Using the spin of an open shell in a 2-RDM bound: 6 electrons in 6 orbitals of triplet 1,3-pentadiene

Triplet 1,3-pentadiene (C₅H₈, SMILES C=C/C=C/C, with its heavy atoms numbered from the left). Bond lengths in Å: C2–C3 1.36; C1–H6 1.07. We keep 6 electrons in 6 atom-centred combinations of ROHF/6-31G orbitals of the triplet, and freeze the other 32. They are 1 = sp(C1→H6), 2 = s(H6), 3 = p(C2), 4 = p(C3), 5 = p(C1), 6 = p(C4).

H = Σ h_pq E_pq + ½ Σ (pq|rs)(E_pq E_rs − δ_qr E_ps), where E_pq = a_p†a_q + b_p†b_q, and a and b annihilate up and down electrons. Our bounds are for this finite model, defined by these rounded integrals, with h_pq = h_qp, (pq|rs) = (qp|rs) = (rs|pq) and all others zero. All energies are in millihartree.
h11 = −2157, h22 = −1756, h33 = −1697, h44 = −1567, h55 = −1931, h66 = −1224, h12 = −440, h13 = −9, h14 = 2, h15 = −1, h23 = 2, h24 = −1, h26 = −1, h34 = −133, h35 = −111, h36 = 1, h45 = −1, h46 = −111, h56 = 5
(11|11) = 809, (11|22) = 500, (11|33) = 301, (11|44) = 206, (11|55) = 591, (11|66) = 133, (22|22) = 821, (22|33) = 222, (22|44) = 185, (22|55) = 373, (22|66) = 122, (33|33) = 617, (33|44) = 330, (33|55) = 308, (33|66) = 199, (44|44) = 618, (44|55) = 201, (44|66) = 304, (55|55) = 574, (55|66) = 133, (66|66) = 562
(12|12) = 13, (13|13) = 1, (15|15) = 66, (25|25) = 5, (34|34) = 6, (35|35) = 3, (46|46) = 3
(11|12) = 1, (11|13) = −2, (11|15) = 1, (11|34) = −4, (11|35) = −8, (11|36) = 2, (11|45) = 6, (11|46) = −3, (11|56) = −3, (22|12) = 21, (22|13) = −1, (22|25) = −1, (22|35) = −3, (22|36) = 1, (22|45) = 2, (22|46) = −2, (33|12) = −6, (33|34) = −13, (33|35) = −3, (33|36) = 8, (33|45) = 2, (33|46) = −4, (33|56) = −2, (44|12) = 1, (44|14) = 1, (44|15) = −2, (44|34) = −13, (44|35) = −4, (44|36) = 3, (44|45) = 6, (44|46) = −4, (44|56) = −2, (55|12) = −9, (55|13) = −1, (55|15) = 2, (55|34) = −4, (55|35) = −2, (55|36) = 2, (55|45) = 4, (55|46) = −3, (55|56) = −2, (66|15) = −1, (66|34) = −4, (66|35) = −2, (66|36) = 5, (66|45) = 1, (66|46) = −3, (66|56) = −2
(12|34) = 1, (13|15) = −4, (14|15) = 1, (15|25) = 5, (34|36) = −1, (34|45) = −1

How cheaply can we narrow the window on the energy E of the lowest triplet, and how much comes from its spin alone? The variational 2-RDM (two-electron reduced density matrix) lower bound, or bootstrap, is a semidefinite program. Its unknowns are the one- and two-body moments (expectation values), and it minimizes ⟨H⟩ under conditions that the true state meets. The moments that it finds, the minimizer, need not be those of any state. They can be taken real, and averaged over spin rotations. For an open shell, averaging over rotations makes the program smaller but the bound weaker. We start with the sum rules ⟨N⟩ = 6, ⟨E_pq N⟩ = 6⟨E_pq⟩ and ⟨S²⟩ = 2, and with ⟨O†O⟩ ≥ 0 for every O that removes two electrons (the P condition), adds two (Q) or moves one (G). Our plan from the start is to take the state with Sz = S in place of the average over rotations. In the first step we compare that with some cheap conditions, and then we set a target for the gap. At each later step we try further conditions, going on to larger ones, up to a limit, if none gains much. We shortlist them by their results, and from that list keep the cheapest that meets the target, or else the cheapest that gains at least nine tenths as much as the best.

For orbital 1, say, α1 = a1†a1, β1 = b1†b1, α1′ = 1 − α1, n1 = E11, q1 = n1 − 1, S1 is its spin, and s1 projects on single occupation. A configuration lists the number of electrons in each orbital. The upper bound comes from a trial state, here the lowest triplet eigenvector, at −7289.724. Its main configurations, with their weights rounded down, are 111111 34.2%, 201111 15.6%, 021111 9.1%, 112011 6.5%, 110211 6.1%, 200211 3.0%. Numbers are computed in floating point unless they are called proved. Proved bounds are rounded outwards. Unproved energies and gains can be off by 1 in their last digit, as we round them so that they add up. Working uses the printed numbers, an expectation value given without working uses the unrounded moments, and a 0 may be a small number rounded.

Step 1. P, Q and G give −7299.884, which leaves a gap of 10.160. We show a few of the moments, rounded, in units of 10⁻⁴. We mostly pick ones that differ a lot from the trial state's, or that a test below depends on.
moment | meaning | trial state | minimizer
S1·S2 | spin correlation of sp(C1→H6) and s(H6) | −4328 | −4424
S1·S5 | spin correlation of sp(C1→H6) and p(C1) | 268 | 460
S2·S3 | spin correlation of s(H6) and p(C2) | 22 | 128
S2·S6 | spin correlation of s(H6) and p(C4) | −60 | 12
S3·S5 | spin correlation of p(C2) and p(C1) | −774 | −1175
S4·S6 | spin correlation of p(C3) and p(C4) | −566 | −1031
E64 | an electron from p(C3) to p(C4) | 3211 | 3541
Against the trial state, the minimizer changes the terms of H that move no electrons by −13.07. Among the others, it saves most on moving an electron from p(C3) to p(C4) (−8.31), then an electron from p(C2) to p(C1) (−7.71).

In this step we search separately for inequalities that involve the total spin, and reserve up to two numbered tests for them, even if other kinds of test promise more. To find the other numbered tests, we scan thousands of simple inequalities at the minimizer, and pick a few that it breaks, favouring short ones with a large estimated gain.

(1) Let T = S1 + S2, the spin of sp(C1→H6) and s(H6), and R = S − T. They must couple to spin 1, so T·S = ½(S² + T² − R²) is 0 if T² = 0, and otherwise has these ranges: T² = ¾, −½ to 1; T² = 2, −1 to 2. So 4 T² − 3 T·S ≥ 0.
⟨T²⟩ = ⟨¾ s1 + ¾ s2 + 2 S1·S2⟩ = ¾(5927) + ¾(5928) + 2(−4424) ≈ 43
⟨T·R⟩ = ⟨S1·S3 + S1·S4 + S1·S5 + S1·S6 + S2·S3 + S2·S4 + S2·S5 + S2·S6⟩ = −38 + 83 + 460 + 109 + 128 + (−26) + (−435) + 12 = 293
With T·S = T² + T·R, ⟨4 T² − 3 T·S⟩ = ⟨T² − 3 T·R⟩ = 43 − 3(293) = −836, which is impossible. The trial state gives 88.

Erdahl's T1 condition is ⟨O†O + OO†⟩ ≥ 0 for any sum O of products of three annihilators. The three-body terms cancel.
(2) This tests the spins and occupations of sp(C1→H6), s(H6) and p(C1) with the T1 operators u = a1a2b5 and v = a1b2a5, writing (u,v) for ⟨u†v + vu†⟩.
(u,u) = ⟨α1α2β5 + α1′α2′β5′⟩ = ⟨¼ + ¼ q1q2 + ¼ q1q5 + ¼ q2q5 + ⅓ S1·S2 − ⅓ S1·S5 − ⅓ S2·S5⟩ = 2500 + ¼(−4070) + ¼(−138) + ¼(135) + ⅓(−4424) − ⅓(460) − ⅓(−435) = −1.25, which is already impossible
(v,v) = ⟨α1β2α5 + α1′β2′α5′⟩ = ⟨¼ + ¼ q1q2 + ¼ q1q5 + ¼ q2q5 − ⅓ S1·S2 + ⅓ S1·S5 − ⅓ S2·S5⟩ = 2500 + ¼(−4070) + ¼(−138) + ¼(135) − ⅓(−4424) + ⅓(460) − ⅓(−435) ≈ 3255
(u,v) = ⟨−a2†b5†b2a5⟩ = ⟨⅔ S2·S5⟩ = ⅔(−435) = −290
For O = 11u + v, (O,O) = 121(−1.25) + 3255 + 22(−290) ≈ −3276, which is impossible. The trial state gives 530.

(3) An odd number of electrons in sp(C1→H6), s(H6) and p(C4) leaves a net spin. With Y = q1 + q2 + q6 and T = S1 + S2 − S6, Y + 2Tz is odd, so its square is at least 1, and averaging over rotations gives 3Y² + 4T² ≥ 3.
⟨Y²⟩ = ⟨3 − s1 − s2 − s6 + 2 q1q2 + 2 q1q6 + 2 q2q6⟩ = 30000 − 5927 − 5928 − 9013 + 2(−4070) + 2(35) + 2(−35) = 992
⟨T²⟩ = ⟨¾ s1 + ¾ s2 + ¾ s6 + 2 S1·S2 − 2 S1·S6 − 2 S2·S6⟩ = ¾(5927) + ¾(5928) + ¾(9013) + 2(−4424) − 2(109) − 2(12) = 6561
⟨3Y² + 4T² − 3⟩ = 3(992) + 4(6561) − 30000 = −780, which is impossible. The trial state gives 143. Mixing in 780/923 ≈ 85% of the trial state would repair it, so alone it can close at most that much of the gap.

T2 is like T1, but for products of a creator followed by two annihilators. Braces limit O to some orbitals. Three sets in braces give the orbitals for each of O's three factors. Doublet or quartet limits O to that spin. We can ask that a few orbitals have a positive reduced density matrix, with only the electron numbers and spins that the other orbitals can complete. Its higher moments are new unknowns, shared with any other condition on those orbitals.
A condition's cost is its number of Lagrange multipliers: one for an equation or inequality, and r(r + 1)/2 for each spin block with r rows, which makes 2034 for P, Q and G. Its least eigenvalue is that of its matrix at the current minimizer, in the moments' units, with a row for each distinct product of operators. Its gain is the rise in the bound when we add it and solve again. A density matrix has a row for each allowed state. Higher moments are chosen to make the least eigenvalue as large as possible, even where kept conditions share them.
Instead of averaging over rotations, we can take the member |ψ⟩ of the multiplet with Sz = S. Its up and down moments are then separate unknowns, the sum rules say that N↑ − 4, N↓ − 2 and S₊ = Σ a_p†b_p annihilate it, and each block has one change in Sz instead of one spin.
To search for good orbitals for a type of condition, we estimate the gains of many choices, solve with up to three of the most promising, and list the best. Other candidates may just take the orbitals of a numbered test. In all we solve with 19 conditions, and list 11.
condition | cost | least eigenvalue | gain
(1) alone | 1 | – | 1.494
(3) alone | 1 | – | 0.770
T1 on {1}{2}{5} | 4 | −55 | 1.445
(1) for every choice of orbitals | 15 | – | 1.494
(3) for every choice of orbitals | 60 | – | 1.427
density matrix of {1,2,5} | 103 | −6.0 | 2.092
T2 on {1,2,5} | 423 | −66 | 1.651
T2 on {3,4,5,6}†{6}{3,4,5,6} | 484 | −106 | 1.512
T1 on {1,2,3,5,6} | 875 | −96 | 4.664
quartet T2 on {1,2,3,4,5} | 1275 | −12 | 0.230
P, Q and G for Sz = S | 5772 | – | 9.077
Taking Sz = S gains most in this table, but we put a low cap on the others' cost. Adding all of T1 instead would gain 8.865 at a cost of 2695. As planned, we take Sz = S from now on, and the gap falls to 1.083. We set a target of 0.1.

Step 2.
moment | meaning | trial state | minimizer
α4 − β4 | spin density of p(C3) | 1673 | 1805
α5 − β5 | spin density of p(C1) | 8384 | 8310
S1·S5 | spin correlation of sp(C1→H6) and p(C1) | 268 | 303
S3·S5 | spin correlation of p(C2) and p(C1) | −774 | −856
E53 | an electron from p(C2) to p(C1) | 3480 | 3554

The negative eigenvalues of the whole T1 matrix, over spin orbitals, add up to −268 in those units, with most weight on products of the orbitals 125 (12%), 135 (7%), 145 (7%) and 235 (6%). Those of T2 add up to −1212, led by 1†12 (4%), 5†12 (4%), 2†12 (4%) and 1†15 (3%).

(4) This tests the spins and occupations of sp(C1→H6), s(H6) and p(C1) with the T2 operators u = a5†a1a2 and v = b5†b1a2.
(u,u) = ⟨α1α2α5′ + α1′α2′α5⟩ = ⟨α5 + α1α2 − α1α5 − α2α5⟩ = 9175 + 8 − 5277 − 3899 = 7
(v,v) = ⟨β1α2β5′ + β1′α2′β5⟩ = ⟨β5 + β1α2 − β1β5 − α2β5⟩ = 865 + 2718 − 471 − 441 = 2671
(u,v) = ⟨a1†b5†b1a5⟩ = −192
For O = 14u + v, (O,O) = 196(7) + 2671 + 28(−192) = −1333, which is impossible. The trial state gives 595.

Spin-resolved P, Q and G count only the part of O|ψ⟩ whose spin equals its Sz = M ≥ 0. With O′ = [S₊, O] and O″ = [S₊, O′], its squared norm is ⟨O†O⟩ − ⟨O′†O′⟩/(2M + 2) + ⟨O″†O″⟩/(2(2M + 2)(2M + 3)).
We solve with 14 conditions, and list 10.
condition | cost | least eigenvalue | gain
T2 on {1,2} | 116 | 0.41 | 0.000
(4) for every choice of orbitals | 120 | – | 0.096
density matrix of {1,2,5} | 205 | – | 0.694
T2 on {1,2,5}†{2}{1,3} | 384 | −11 | 0.344
T1 on {1,5}{2,3}{1,2,3,5} | 440 | −17 | 0.743
T1 on {1,2,3,5} | 620 | −17 | 0.805
spin-resolved Q | 906 | −2.9 | 0.017
spin-resolved P | 906 | −3.4 | 0.009
T2 on {1,2,5} | 1422 | −14 | 0.460
spin-resolved G | 3960 | −14 | 0.192
We keep T1 on {1,5}{2,3}{1,2,3,5}, and the gap falls to 0.340.

Step 3.
moment | meaning | trial state | minimizer
α4 − β4 | spin density of p(C3) | 1673 | 1690
α5 − β5 | spin density of p(C1) | 8384 | 8369
S1·S3 | spin correlation of sp(C1→H6) and p(C2) | −23 | −38
S2·S3 | spin correlation of s(H6) and p(C2) | 22 | 38
E53 | an electron from p(C2) to p(C1) | 3480 | 3500

The negative eigenvalues of T1 add up to −184, led by 235 (7%), 145 (7%), 245 (6%) and 135 (6%). Those of T2 add up to −785, led by 5†12 (2%), 5†14 (2%), 1†12 (2%) and 4†25 (2%).

We solve with 13 conditions, and list 8.
condition | cost | least eigenvalue | gain
T2 on {1,2} | 116 | 3.6 | 0.000
density matrix of {2,3,5} | 205 | – | 0.091
T1 on {1,2,3,5} | 620 | −5.6 | 0.062
spin-resolved Q | 906 | −2.2 | 0.008
spin-resolved P | 906 | −2.1 | 0.004
T1 on {1,3,5}{1,3,5}{2,3,4,5} | 1178 | −8.3 | 0.110
T2 on {1,2,3,4,5}†{2}{1,2,3} | 1370 | −2.7 | 0.032
spin-resolved G | 3960 | −8.6 | 0.029
The last addition has cut the gain of T1 on {1,2,3,5} from 0.805 to 0.062. We keep T1 on {1,3,5}{1,3,5}{2,3,4,5}, and the gap falls to 0.230.

Step 4. The unit is now 10⁻⁵.
moment | meaning | trial state | minimizer
α4 − β4 | spin density of p(C3) | 16728 | 16981
α5 − β5 | spin density of p(C1) | 83844 | 83672
S1·S3 | spin correlation of sp(C1→H6) and p(C2) | −232 | −398
S2·S3 | spin correlation of s(H6) and p(C2) | 217 | 381
E53 | an electron from p(C2) to p(C1) | 34803 | 34965
Against the trial state, the minimizer changes the terms of H that move no electrons by −0.410. Among the others, it saves most on moving an electron from p(C2) to p(C1) (−0.419).

The negative eigenvalues of T1 add up to −971, led by 256 (5%), 125 (5%), 144 (4%) and 124 (4%). Those of T2 add up to −4007, led by 2†12 (3%), 1†12 (2%), 5†12 (2%) and 4†23 (2%).

We solve with 17 conditions, and list 10.
condition | cost | least eigenvalue | gain
density matrix of {1,2,5} | 205 | – | 0.039
T1 on {1,2,3,5} | 620 | −22 | 0.029
spin-resolved P | 906 | −1.5 | 0.001
spin-resolved Q | 906 | −3.3 | 0.002
T2 on {1,2,3,4,5}†{2}{1,2,3} | 1370 | −11 | 0.013
T2 on {1,2,5} | 1422 | −4.4 | 0.002
T1 on {2,5}{1,2,3}{2,3,4,5} | 1422 | −14 | 0.036
T1 on {1,2,3,4,5} | 2660 | −56 | 0.070
T2 on {1,2,3,4,5}†{1,2}{2,3} | 2790 | −15 | 0.021
spin-resolved G | 3960 | −92 | 0.021
We keep T1 on {1,2,3,4,5}, and the gap falls to 0.160.

Step 5.
moment | meaning | trial state | minimizer
α4 − β4 | spin density of p(C3) | 16728 | 16849
α5 − β5 | spin density of p(C1) | 83844 | 83754
S1·S3 | spin correlation of sp(C1→H6) and p(C2) | −232 | −314
S2·S3 | spin correlation of s(H6) and p(C2) | 217 | 298
E53 | an electron from p(C2) to p(C1) | 34803 | 34881

The negative eigenvalues of T1 add up to −544, led by 256 (7%), 156 (7%), 245 (4%) and 235 (4%). Those of T2 add up to −2233, led by 5†16 (2%), 2†12 (2%), 6†25 (2%) and 1†56 (2%).

We solve with 11 conditions, and list 8.
condition | cost | least eigenvalue | gain
density matrix of {1,2,5} | 205 | – | 0.014
spin-resolved P | 906 | −1.9 | 0.001
spin-resolved Q | 906 | −1.9 | 0.001
T2 on {1,2,5} | 1422 | −0.48 | 0.000
T1 on {1,3,4,5,6} | 2660 | −13 | 0.020
spin-resolved G | 3960 | −105 | 0.012
T2 on {1,2,3,4,5}†{1,5}{1,2,3,5} | 7960 | −8.6 | 0.020
all of T1 | 8610 | −50 | 0.114
We keep all of T1, and the gap falls to 0.046.

T2′ extends T2 by letting each of its two squares add its own single annihilators, on any of the same orbitals, to O.
That meets the target. All three spin-resolved conditions, in place of our additions, would leave 0.879. Leaving out each addition in turn would lose 0.000, 0.000, 0.000 and 0.114. So T1 on {1,2,3,4,5}, the costliest that the target can spare, could now be dropped, which would save 2660 and leave a gap of 0.046. For comparison, P, Q and G for Sz = S would leave 0.005 with all of T2′ at a cost of 109632.

For the conditions that we kept, the Lagrange multipliers write H as a constant plus terms with nonnegative expectation values (a sum-of-squares certificate, too long to print). Rounding them and the trial state, checking in exact arithmetic and rounding the result outwards proves −7289.770 ≤ E ≤ −7289.723.
Evaluating the certificate in the trial state shows where the remaining gap is, rounded so as to add up: 0.001 in P, 0.002 in Q, 0.027 in G and 0.016 in all of T1. The other conditions have under 0.001 each.